Delsarte–Yudin and Cohn–Woo three-point bounds for 66 particles on the sphere S⁷ with the exponential repulsion exp(−1.5r)

N = 66 classical particles lie on the unit sphere in ℝ⁸, and r is the chord between two. The energy E sums exp(−1.5r) over all 2145 pairs, and E₀ is its minimum.

Bounds are rounded outwards (lower ones down, upper ones up). The percentages that pairs and triples leave or close come from the printed bounds.

Write exp(−1.5r) as f(t), with t = x·y = 1 − r²/2. The zonal polynomials of S⁷ are P₁ = t, P₂ = (8t² − 1)/7, P₃ = (10t³ − 3t)/7, P₄ = (40t⁴ − 20t² + 1)/21, P₅ = (56t⁵ − 40t³ + 5t)/21, … By the addition theorem, each structure factor S_k = 1 + (1/33) Σ_pairs P_k(t) is a sum of squares. For h = Σ c_k P_k,
E = 2178 c₀ − 33 h(1) + Σ_pairs (f − h) + 33 Σ_(k≥1) c_k S_k,
so E₀ ≥ 2178 c₀ − 33 h(1) if h ≤ f and c₁, c₂, … ≥ 0.

Where should h touch f? The uniform moments are ⟨t^j⟩ = 0, 1/8, 0, 3/80, 0, … If S₁ to S_m vanished, a particle's 65 partners would have Σ t^j = 66⟨t^j⟩ − 1 = −1, 29/4, −1, 59/40, −1, … up to j = m. Rule m, the Gauss or Radau quadrature for these sums, puts w partners at each root t of a polynomial. As f's derivatives are nonnegative, its Hermite interpolant there is an h ≤ f. Each has c_k ≥ 0, and proves E₀ ≥ 33 Σ w f. The last column is the rule's own 1 + Σ w P_(m+1)(t), which no real configuration can make negative. All entries are calculated from the unrounded t and w.
m | polynomial | t (w) | f(t) | lower bound | S_(m+1)
1 | 65t + 1 | −0.015 (65) | 0.1179 | 252.9 | −8.3
2 | (t + 1)(256t − 25) | −1 (6.69), 0.098 (58.31) | 0.04979, 0.1333 | 267.49 | −8.1
3 | 228t² + 28t − 25 | −0.398 (28.06), 0.275 (36.94) | 0.08140, 0.1643 | 275.722 | −1.1
4 | (t + 1)(250t² + 6t − 25) | −1 (0.83), −0.328 (31.14), 0.304 (33.03) | 0.04979, 0.08673, 0.1705 | 276.307 | 0.37
At m = 5, 110t³ + 140t² − 5t − 14 has a root outside (−1, 1). Rule 4 has S₆ = 3.3, S₇ = 0.027, S₈ = 1.0, S₉ = 0.24, S₁₀ = 2.1, and nothing negative up to k = 18, so by duality those degrees add nothing.

For an explicit h of degree 4, round the nodes to −1, −0.3, −0.3, 0.3, 0.3 (doubled where h is tangent). Calculated unrounded and shown to 6 decimals, f's divided differences are
order 0: 0.049787, 0.089039, 0.089039, 0.169513, 0.169513
order 1: 0.056075, 0.08283, 0.134123, 0.214897
order 2: 0.038222, 0.085489, 0.134623
order 3: 0.03636, 0.08189
order 4: 0.035023
h = 0.049787 + 0.056075(t + 1) + 0.038222(t + 1)(t + 0.3) + 0.03636(t + 1)(t + 0.3)² + 0.035023(t + 1)(t + 0.3)²(t − 0.3)
= 0.119655 + 0.126753t + 0.103752t² + 0.08189t³ + 0.035023t⁴
= 0.133937 + 0.15132 P₁ + 0.106106 P₂ + 0.057323 P₃ + 0.018387 P₄.
Here f − h = (t + 1)(t + 0.3)²(t − 0.3)² f⁽⁵⁾(ξ)/120 ≥ 0, h(1) = 0.46707 and E₀ ≥ 276.30.

Could real particles follow rule 4? Call its shells A, B, C. The polynomials ℓ_a = Σ ℓ_ak P_k that are 1 on shell a and 0 on the others are 0.0285 + 0.0274 P₁ + 0.9989 P₂, 0.4222 − 1.6365 P₁ − 2.0587 P₂, 0.5492 + 1.6091 P₁ + 1.0598 P₂. Sums of their products would be uniform averages, so a pair in shell c, at t, would carry 66 Σ ℓ_ak ℓ_bk P_k(t)/n_k − ℓ_a(1)δ_bc − ℓ_b(1)δ_ac triangles with the other sides a and b, where n_k = 1, 8, 35 counts harmonics. The table uses the unrounded t and ℓ, and takes each triangle on one of its sides.
ab on c | Gram determinant | count
AA on A | −4 | −0.181
AB on A | −1.765 | 0.56
AC on A | −0.484 | −0.551
BB on A | −0.432 | −2.336
BC on A | −0.001 | 32.915
CC on A | −0.371 | 0.668
BB on B | 0.605 | 10.899
BC on B | 0.757 | 19.303
CC on B | 0.646 | 12.853
CC on C | 0.778 | 19.899
The count is negative for AA on A, AC on A and BB on A. The count is positive, although a negative determinant forbids the triangle, for AB on A, BC on A and CC on A.

For three distinct particles x, y, z let u = x·y, v = x·z, p = y·z − uv and q = (1 − u²)(1 − v²). The zonal polynomials of the azimuths about x become Q₀ = 1, Q₁ = p, Q₂ = (7p² − q)/6, Q₃ = (3p³ − pq)/2, Q₄ = (33p⁴ − 18p²q + q²)/16, Q₅ = (143p⁵ − 110p³q + 15pq²)/48, … Averaged over triples, M_k[i, j] = 64⟨u^i v^j Q_k⟩ + ⟨u^(i+j) (1 − u²)^k⟩ is positive semidefinite, by the same addition theorem, and the Gram determinant requires q ≥ p². A semidefinite program adds this up to total degree D, and interval arithmetic verifies its bound.
D | moments | nearest shells t (w) with w > 0.06, uncertified | lower bound | seconds
8 | 40 | −1 (0.8), −0.88 (0.1), −0.33 (31.1), 0.3 (33) | 276.322 | 0.4
10 | 66 | −1 (0.6), −0.86 (0.4), −0.33 (29.7), −0.18 (1.6), 0.31 (32.6) | 276.342 | 1.3
12 | 101 | …, −0.74 (0.2), −0.55 (1.4), −0.31 (29.9), 0.16 (1.1), 0.31 (31.6) | 276.353 | 3.7
14 | 146 | …, −0.59 (1.1), −0.32 (29.8), −0.11 (0.7), 0.17 (1.7), 0.31 (31) | 276.361 | 5.5
16 | 203 | …, −0.41 (1.6), −0.31 (28.8), 0.14 (0.7), 0.25 (3.1), 0.31 (29) | 276.363 | 9.0

The best of 1000 numerical descents has, numerically, 8 kinds of site, with t from −1 to 0.498. Its verified energy gives 276.363 ≤ E₀ ≤ 276.503. Random positions average 290.05, so the correlation energy (the amount that the upper bound saves) is 13.55. Pairs alone leave 1.4% of the correlation energy. Triples close 7.7% of that at D = 8, 17.9% at D = 10, 23.5% at D = 12, 27.6% at D = 14 and 28.6% at D = 16, leaving 1.0%.

At D = 10 the gain over pairs (uncertified) falls to 88% without M₀, 16% without M₁, 36% without M₂ and 29% without M₃. It stays above 95% without any one of q ≥ p², M₄ and M₅. At D = 16, S₁ to S₆ are 0, 0.00026, 0, 0.041, 0.42, 3.1 in the relaxed optimum (where 0 means under 10⁻⁴) and 2.3×10⁻⁹, 0.0025, 0.0052, 0.12, 0.50, 2.9 in the trial. On the trial, the certificate's slack comes from M₃ (32%), penalized triangles (27%), M₂ (23%), M₄ (8%), M₁ (8%) and smaller terms (2%). No pair's slack can exceed the gap, so interval bounds on it show that a ground state has every r ≥ 0.05.